Uncertainty principles compared for a sextic potential in two dimensions

(a) A particle in two dimensions has H = −∇² + V with V = 4r⁶ + r⁴/4 + 4r² (ħ²/2m = 1). E₀ is its lowest energy with angular momentum ℓ = 2. Find which inequalities for the kinetic energy T bound E₀, and how well.
(b) As in (a), with ℓ = 3.

Bounds are rounded outwards (lower ones down, upper ones up). Gaps and percentages come from the rounded numbers as printed.

(a) Writing ψ = r²e^(2iθ)f(r) makes f a radial function in 6 dimensions, with ∇²f = f″ + 5f′/r and weight r⁵.

The radial field r^q has divergence (q + 5)r^(q − 1), so Cauchy–Schwarz gives 4T⟨r^(2q)⟩ ≥ (q + 5)²⟨r^(q − 1)⟩². The power means ⟨r^k⟩^(1/k) grow with k.

Hardy, q = −1. T ≥ 4⟨1/r²⟩, so H ≥ U = 4r⁶ + r⁴/4 + 4r² + 4/r², and
  r²(U − 79/8) = 4r⁸ + r⁶/4 + 4r⁴ − 79r²/8 + 4 = r²(r² − 5/8)²(4r² + 21/4) + 9(r² − 2/3)² + 19r²/256 ≥ 0
gives E₀ ≥ 79/8 > 9.87.

Coulomb, q = 0. With s = 1/⟨1/r⟩, T ≥ 25/(4s²), while ⟨r⁶⟩ ≥ s⁶, ⟨r⁴⟩ ≥ s⁴ and ⟨r²⟩ ≥ s². So ⟨H⟩ ≥ F = 4s⁶ + s⁴/4 + 4s² + 25/(4s²), and
  s²(F − 105/8) = 4s⁸ + s⁶/4 + 4s⁴ − 105s²/8 + 25/4 = (s² − 3/4)²(4s⁴ + 25s²/4 + 355/32) + s⁴/32 + 5/512 ≥ 0
gives E₀ ≥ 105/8 > 13.12.

Heisenberg, q = 1. With s = √⟨r²⟩, T ≥ 9/s², while ⟨r⁶⟩ ≥ s⁶, ⟨r⁴⟩ ≥ s⁴ and ⟨r²⟩ = s². So ⟨H⟩ ≥ F = 4s⁶ + s⁴/4 + 4s² + 9/s², and
  s²(F − 7105/432) = 4s⁸ + s⁶/4 + 4s⁴ − 7105s²/432 + 9 = (s² − 5/6)²(4s⁴ + 83s²/12 + 51/4) + 7/48 ≥ 0
gives E₀ ≥ 7105/432 > 16.44.

Upper bound. The mean energy of any trial state is at least E₀. The state f = e^(−ar²/2) has ⟨rⁿ⁺²⟩/⟨rⁿ⟩ = (n + 6)/(2a), and kinetic energy 3a. So ⟨H⟩ = 3a + 240/a³ + 3/a² + 12/a, which has a minimum near a = 4.23, and a = 4 gives E₀ ≤ 12 + 15/4 + 3/16 + 3 = 303/16 < 18.94.

A more flexible state does better. Take f = (1 + 11r²/6)φ with φ = e^(−11r²/4), so that f′/φ = −121r³/12 − 11r/6. Averaging over the normalized φ², ⟨rⁿ⁺²⟩/⟨rⁿ⟩ = (n + 6)/11, so ⟨r²⟩ = 6/11, ⟨r⁴⟩ = 48/121, ⟨r⁶⟩ = 480/1331, ⟨r⁸⟩ = 5760/14641 and ⟨r¹⁰⟩ = 80640/161051. Then
  norm = ⟨121r⁴/36 + 11r²/3 + 1⟩ = 4/3 + 2 + 1 = 13/3
  kinetic = ⟨14641r⁶/144 + 1331r⁴/36 + 121r²/36⟩ = 110/3 + 44/3 + 11/6 = 319/6
  potential = ⟨121r¹⁰/9 + 2233r⁸/144 + 661r⁶/36 + 179r⁴/12 + 4r²⟩ = 8960/1331 + 8120/1331 + 26440/3993 + 716/121 + 24/11 = 110020/3993
and E₀ ≤ (319/6 + 110020/3993)/(13/3) < 18.63.

So 16.44 ≤ E₀ ≤ 18.63, a gap of 12% of the height above the bottom of the well. Numerically (uncertified) E₀ ≈ 18.571. On the same scale the lower bounds 9.87, 13.12 and 16.44 miss it by 47%, 29% and 11%, and the upper bounds 18.94 and 18.63 by 2.0% and 0.32%.

(b) Writing ψ = r³e^(3iθ)f(r) makes f a radial function in 8 dimensions, with ∇²f = f″ + 7f′/r and weight r⁷.

The radial field r^q has divergence (q + 7)r^(q − 1), so Cauchy–Schwarz gives 4T⟨r^(2q)⟩ ≥ (q + 7)²⟨r^(q − 1)⟩².

Hardy, q = −1. T ≥ 9⟨1/r²⟩, so H ≥ U = 4r⁶ + r⁴/4 + 4r² + 9/r², and
  r²(U − 7105/432) = 4r⁸ + r⁶/4 + 4r⁴ − 7105r²/432 + 9 = (r² − 5/6)²(4r⁴ + 83r²/12 + 51/4) + 7/48 ≥ 0
gives E₀ ≥ 7105/432 > 16.446.

Coulomb, q = 0. With s = 1/⟨1/r⟩, T ≥ 49/(4s²), while ⟨r⁶⟩ ≥ s⁶, ⟨r⁴⟩ ≥ s⁴ and ⟨r²⟩ ≥ s². So ⟨H⟩ ≥ F = 4s⁶ + s⁴/4 + 4s² + 49/(4s²), and
  s²(F − 121/6) = 4s⁸ + s⁶/4 + 4s⁴ − 121s²/6 + 49/4 = s²(s² − 1)²(4s² + 33/4) + (33/2)(s² − 31/36)² + 13/864 ≥ 0
gives E₀ ≥ 121/6 > 20.166.

Heisenberg, q = 1. With s = √⟨r²⟩, T ≥ 16/s², while ⟨r⁶⟩ ≥ s⁶, ⟨r⁴⟩ ≥ s⁴ and ⟨r²⟩ = s². So ⟨H⟩ ≥ F = 4s⁶ + s⁴/4 + 4s² + 16/s², and
  s²(F − 24) = 4s⁸ + s⁶/4 + 4s⁴ − 24s² + 16 = (s² − 1)²(4s⁴ + 8s² + 16) + s⁶/4 ≥ 0
gives E₀ ≥ 24.

Upper bound. The state f = e^(−ar²/2) has ⟨rⁿ⁺²⟩/⟨rⁿ⟩ = (n + 8)/(2a), and kinetic energy 4a. So ⟨H⟩ = 4a + 480/a³ + 5/a² + 16/a, which has a minimum near a = 4.62, and a = 9/2 gives E₀ ≤ 18 + 1280/243 + 20/81 + 32/9 = 6578/243 < 27.070.

A more flexible state does better. Take f = (1 + 3r²)φ with φ = e^(−3r²), so that f′/φ = −18r³. Averaging over the normalized φ², ⟨rⁿ⁺²⟩/⟨rⁿ⟩ = (n + 8)/12, so ⟨r²⟩ = 2/3, ⟨r⁴⟩ = 5/9, ⟨r⁶⟩ = 5/9, ⟨r⁸⟩ = 35/54 and ⟨r¹⁰⟩ = 70/81. Then
  norm = ⟨9r⁴ + 6r² + 1⟩ = 5 + 4 + 1 = 10
  kinetic = ⟨324r⁶⟩ = 180
  potential = ⟨36r¹⁰ + 105r⁸/4 + 83r⁶/2 + 97r⁴/4 + 4r²⟩ = 280/9 + 1225/72 + 415/18 + 485/36 + 8/3 = 6287/72
and E₀ ≤ (180 + 6287/72)/10 = 19247/720 < 26.732.

So 24.000 ≤ E₀ ≤ 26.732, a gap of 10% of the height above the bottom of the well. Numerically (uncertified) E₀ ≈ 26.6617. On the same scale the lower bounds 16.446, 20.166 and 24.000 miss it by 38%, 24% and 10%, and the upper bounds 27.070 and 26.732 by 1.5% and 0.26%.